A donor in a prolate valley and a magnetic field

The masses along x, y and z are 1, 1 and 10. In effective atomic units H = ½(p_x + A_x)² + ½(p_y + A_y)² + 0.05p_z² − 1/r, with A = 1.5(−y, x, 0) for a field B = 3. Enclose E, the second level with L_z = m = −2 and even parity under z → −z, in the 3D continuum.

Bounds are rounded outwards (lower ones down, upper ones up). Gaps and percentages come from the printed numbers.

Without the attraction the spectrum starts at E₀ = 1.5, the lowest Landau level.

Lowering every inverse mass to 0.1 and dropping the harmonic term leaves a Coulomb level with n = 4, so E ≥ −1/(2·0.1·4²) − 3 ≥ −3.3125.

To prove E ≥ ε, show that H − ε has at most one negative eigenvalue. For a share t of the kinetic energy, write H − ε = [t(p² + λ²)/2 − 1/r] + W. The bracket is diagonal in the Sturmians, which are Coulomb functions with the common exponent λ and ⟨1/r⟩ = 1. Its entries are tλn − 1, with n = radial nodes + ℓ + 1, so only the first few are negative. W is a sum of squares ‖Xψ‖². Projecting each Xψ on a few Sturmians can only lower it, and leaves a finite matrix (Bazley–Fox).

Take t = 0.1, λ = 1.6 and ε = 0.9219, so that W = 0.45|p_x − ip_y − 1.5i(x − iy)|² + 0.1125(x² + y²) + 0.0001 in this sector, where |X|² means X†X. Drop the last term, which is positive. Let c₁ to c₈ be ψ's coefficients on (nℓ) = 3d, 4d, 5d, 5g, 6d, 6g, 7d, 7g. The bracket is nonnegative on all others, and on these it gives
  −0.52c₁² − 0.36c₂² − 0.2c₃² − 0.2c₄² − 0.04c₅² − 0.04c₆² + 0.12c₇² + 0.12c₈².
Projected on n ≤ 5, the term in |p_x − ip_y − 1.5i(x − iy)|² adds
  3.105(c₁ − 2.322c₂ + 2.016c₃ − 0.7651c₄ − 0.7717c₅ + 0.3858c₆ + 0.1089c₇ − 0.06347c₈)²
  + 1.746(c₂ − 3.828c₃ + 0.1519c₄ + 2.895c₅ − 1.140c₆ − 0.5855c₇ + 0.3412c₈)².
The term in x² + y² adds
  0.9888(c₁ − (√6/2)c₂ + (√21/7)c₃ − (5√7/42)c₄ − (√14/28)c₅ + (√70/84)c₆)²
  + 1.483(c₂ − (3√14/7)c₃ + (5√42/189)c₄ + (3√21/14)c₅ − 0.3524c₆ − (√21/21)c₇ + 0.1271c₈)²
  + 0.8569(c₃ − (31√6/52)c₅ + (3√6/13)c₇)²
  + 0.9918(c₄ − (7√10/26)c₆ + (2√55/65)c₈)²
  + 0.1997(c₅ − (2/3)c₇)²
  + 0.6391(c₆ − (√22/11)c₈)².
The sum has the diagonal 3.57, 21.1, 43.1, 2.79, 19.9, 4.24, 1.19, 0.528. Eliminating c₈ down to c₁ gives the pivots 0.528, 0.868, 0.914, 2.15, 1.35, 0.974, −0.346, 0.131. With only one negative pivot, E ≥ 0.9219.

Now every square is projected on n ≤ N + 1 and ℓ ≤ max ℓ + 1. The upper bound is Rayleigh–Ritz's on n ≤ N, with its own λ, and both are checked in interval arithmetic.
N | max ℓ | functions | λ | t | lower | upper | gap/binding | seconds, given λ
4 | 3 | 2 | 3 | 0.062 | 0.94 | 4.5 | 8.8 | 0.02
5 | 4 | 4 | 3 | 0.053 | 1.022 | 1.30 | 0.68 | 0.02
7 | 6 | 9 | 3 | 0.045 | 1.0910 | 1.127 | 0.089 | 0.03
9 | 8 | 16 | 4 | 0.032 | 1.09351 | 1.0992 | 0.014 | 0.03
12 | 11 | 30 | 4 | 0.032 | 1.093718 | 1.09398 | 6.4e-4 | 0.04
16 | 15 | 56 | 5 | 0.023 | 1.09372848 | 1.0937338 | 1.3e-5 | 0.04
22 | 19 | 108 | 6 | 0.018 | 1.093728664 | 1.093728744 | 2.0e-7 | 0.08
The binding energy obeys 0.406271256 ≤ E₀ − E ≤ 0.406271336, and relative gaps use its lower end. The earlier lower bounds fall short of the best upper one by 1080% (heaviest mass) and 42% (the worked projection).

At N = 16 and ε = 1.09372848, W = 0.4885|p_x − ip_y − 1.5i(x − iy)|² + 0.025875(x² + y²) + 0.0385p_z² + 0.01527152. Without the term in |p_x − ip_y − 1.5i(x − iy)|², the bound is 0.33; without x² + y², the bound is 1.043; without p_z², the bound is 0.92.

Keeping only the lowest angular momenta, at N = 16 and the same λ, with t searched afresh:
max ℓ | its weight in ψ at N = 22 (uncertified) | lower | upper
2 | 0.1467 | 0.95 | 3.5
4 | 0.8117 | 1.0892 | 1.107
6 | 0.0360 | 1.09306 | 1.0982
8 | 0.0051 | 1.093662 | 1.09435
10 | 4.1e-4 | 1.093720 | 1.09386

The best Ritz function's moments (uncertified) are ⟨1/r⟩ ≈ 0.536, ⟨x² + y²⟩ ≈ 1.94, ⟨z²⟩ ≈ 2.44, ⟨p_x² + p_y²⟩ ≈ 4.65 and ⟨p_z²⟩ ≈ 2.51.

Other levels, bounded the same way:
sector | level | lower | upper | level − E ≥ | ≤
m = 0, even in z | 1 | −0.32780 | −0.32768 | −1.42153 | −1.42140
m = 0, odd in z | 1 | 0.53887 | 0.53888 | −0.55486 | −0.55484
m = −1, even in z | 1 | 0.55514 | 0.55516 | −0.53859 | −0.53856
m = −2, even in z | 1 | 0.78295 | 0.78296 | −0.31078 | −0.31076

Varying B:
B | E₀ | binding at least | at most
0.9 | 0.45 | 0.26521 | 0.26525
2.1 | 1.05 | 0.35924 | 0.35925
3 | 1.5 | 0.40627 | 0.40628
4.2 | 2.1 | 0.45490 | 0.45491